An electron in a layer with a Coulomb-like wall potential and an electric field: local-energy bounds

In effective atomic units, H = −½ d²/dz² − 1/z + ½z acts in the 1D continuum region 0 < z < 4, with ψ = 0 on both walls. The electric force is 0.5, towards the left wall. Bound E, the lowest level, from both sides.

Bounds, including intermediate ones, are rounded outwards (lower ones down, upper ones up). Gaps and shortfalls come from the printed numbers.

The term ½z is at least 0. Removing the wall at z = 4 lowers every level, to the Coulomb level n = 1, so E ≥ −1²/(2·1²) = −0.5000. The tangent 1/z ≤ (1/8)/z² + 2 turns the empty cavity's Bessel order 1/2 into 0. That function's first positive zero exceeds 2.404, so E ≥ 2.404²/32 − 2 ≥ −1.820.

Put z = 4x and write ψ = f(x). On 0 < x < 1,
  Hf = [−x f″ − (8 − 64x²)f]/(32x).
The boundary conditions are f(0) = 0 and f(1) = 0. If f > 0 inside, E lies between the extremes of the local energy e = Hf/f (Barta). For e to stay finite, f needs f″(0) = −8f′(0) and f″(1) = 0.

For f = a₀ + a₁x + a₂x² + a₃x³ + a₄x⁴ that means a₀ = 0, 4a₁ + a₂ = 0, a₀ + a₁ + a₂ + a₃ + a₄ = 0 and a₂ + 3a₃ + 6a₄ = 0, so f = 3x − 12x² + 14x³ − 5x⁴ = x(1 − x)(3 − 9x + 5x²). It has a zero between 0 and 1/2, since f(1/2) = −1/16, and gives no bound.

Degree 6 allows:
  f = x(1 − x)(32 − 96x + 114x² − 63x³ + 14x⁴) = 32x − 128x² + 210x³ − 177x⁴ + 77x⁵ − 14x⁶,
  f′ = 32 − 256x + 630x² − 708x³ + 385x⁴ − 84x⁵,
  f″ = −256 + 1260x − 2124x² + 1540x³ − 420x⁴,
  32x·Hf = −236x² + 2492x³ − 8316x⁴ + 13244x⁵ − 11216x⁶ + 4928x⁷ − 896x⁸,
  e = (−59 + 564x − 1515x² + 1796x³ − 1008x⁴ + 224x⁵)/(256 − 768x + 912x² − 504x³ + 112x⁴).
Expand both polynomials in x^j(1 − x)^(5 − j):
j | numerator | denominator | ratio
0 | −59 | 256 | −0.230
1 | 269 | 512 | 0.525
2 | 151 | 400 | 0.378
3 | 45 | 184 | 0.245
4 | 0 | 48 | 0.000
5 | 2 | 8 | 0.250
The denominators are positive, so f has no other zero and e is a weighted mean of the ratios. Rows 0 and 1, rounded outwards, prove −0.231 ≤ E ≤ 0.526. Subdivision sharpens that to −0.231 ≤ E ≤ 0.301, with e least at x = 0.

Degree 10 does better:
  f = x(1 − x)(46 − 138x + 84x² + 245x³ − 576x⁴ + 568x⁵ − 303x⁶ + 84x⁷ − 9x⁸) = 46x − 184x² + 222x³ + 161x⁴ − 821x⁵ + 1144x⁶ − 871x⁷ + 387x⁸ − 93x⁹ + 9x¹⁰,
  f′ = 46 − 368x + 666x² + 644x³ − 4105x⁴ + 6864x⁵ − 6097x⁶ + 3096x⁷ − 837x⁸ + 90x⁹,
  f″ = −368 + 1332x + 1932x² − 16420x³ + 34320x⁴ − 36582x⁵ + 21672x⁶ − 6696x⁷ + 810x⁸,
  32x·Hf = 140x² − 764x³ + 3356x⁴ − 13544x⁵ + 37734x⁶ − 67248x⁷ + 76816x⁸ − 55810x⁹ + 24696x¹⁰ − 5952x¹¹ + 576x¹²,
  e = (70 − 312x + 1366x² − 5406x³ + 13461x⁴ − 20163x⁵ + 18245x⁶ − 9660x⁷ + 2688x⁸ − 288x⁹)/(736 − 2208x + 1344x² + 3920x³ − 9216x⁴ + 9088x⁵ − 4848x⁶ + 1344x⁷ − 144x⁸).
Expand both polynomials in x^j(1 − x)^(9 − j):
j | numerator | denominator | ratio
0 | 70 | 736 | 0.0951
1 | 318 | 4416 | 0.0720
2 | 1390 | 10176 | 0.1366
3 | 1300 | 13328 | 0.0975
4 | 1059 | 11616 | 0.0912
5 | 842 | 7024 | 0.1199
6 | 301 | 2960 | 0.1017
7 | 87 | 864 | 0.1007
8 | 16 | 160 | 0.1000
9 | 1 | 16 | 0.0625
Rows 9 and 2 prove 0.0625 ≤ E ≤ 0.1366. Subdivision sharpens that to 0.0625 ≤ E ≤ 0.1050, with e least at x = 1.

The next level is Δ ≈ 1.39 higher. Polynomials fitted to flatten e about a numerical solution's energy, checked exactly, give:
degree | lower | upper | gap/Δ | seconds
6 | −0.22 | 0.27 | 0.35 | 0.007
8 | 0.057 | 0.133 | 0.055 | 0.009
10 | 0.0959 | 0.1000 | 0.0029 | 0.01
12 | 0.097879 | 0.097971 | 6.6e-5 | 0.02
15 | 0.09792531 | 0.09792612 | 5.8e-7 | 0.03

At E ≈ 0.09793 the eigenfunction's series begins x − 4x² + 4.81x³ + 3.17x⁴ − 14.8x⁵, and f/46 begins x − 4x² + 4.83x³ + 3.5x⁴ − 17.8x⁵. The printed f of degree 10 has ⟨z⟩ ≈ 1.037, against 1.034 for the eigenfunction (both uncertified). Its bounds are 0.031 Δ apart, while its mean energy is only 9.3e-6 Δ above E (from unrounded values). The comparison bounds fall short of the best upper bound by 0.43 Δ (free atom) and 1.4 Δ (inverse-square tangent).

The lowest level of H + gz is concave in g, with slope ⟨z⟩. Local-energy bounds put it above 0.108247 at g = 0.01, above 0.087566 at g = −0.01 and below 0.097926 at g = 0. The two chords give 1.0321 ≤ ⟨z⟩ ≤ 1.0360.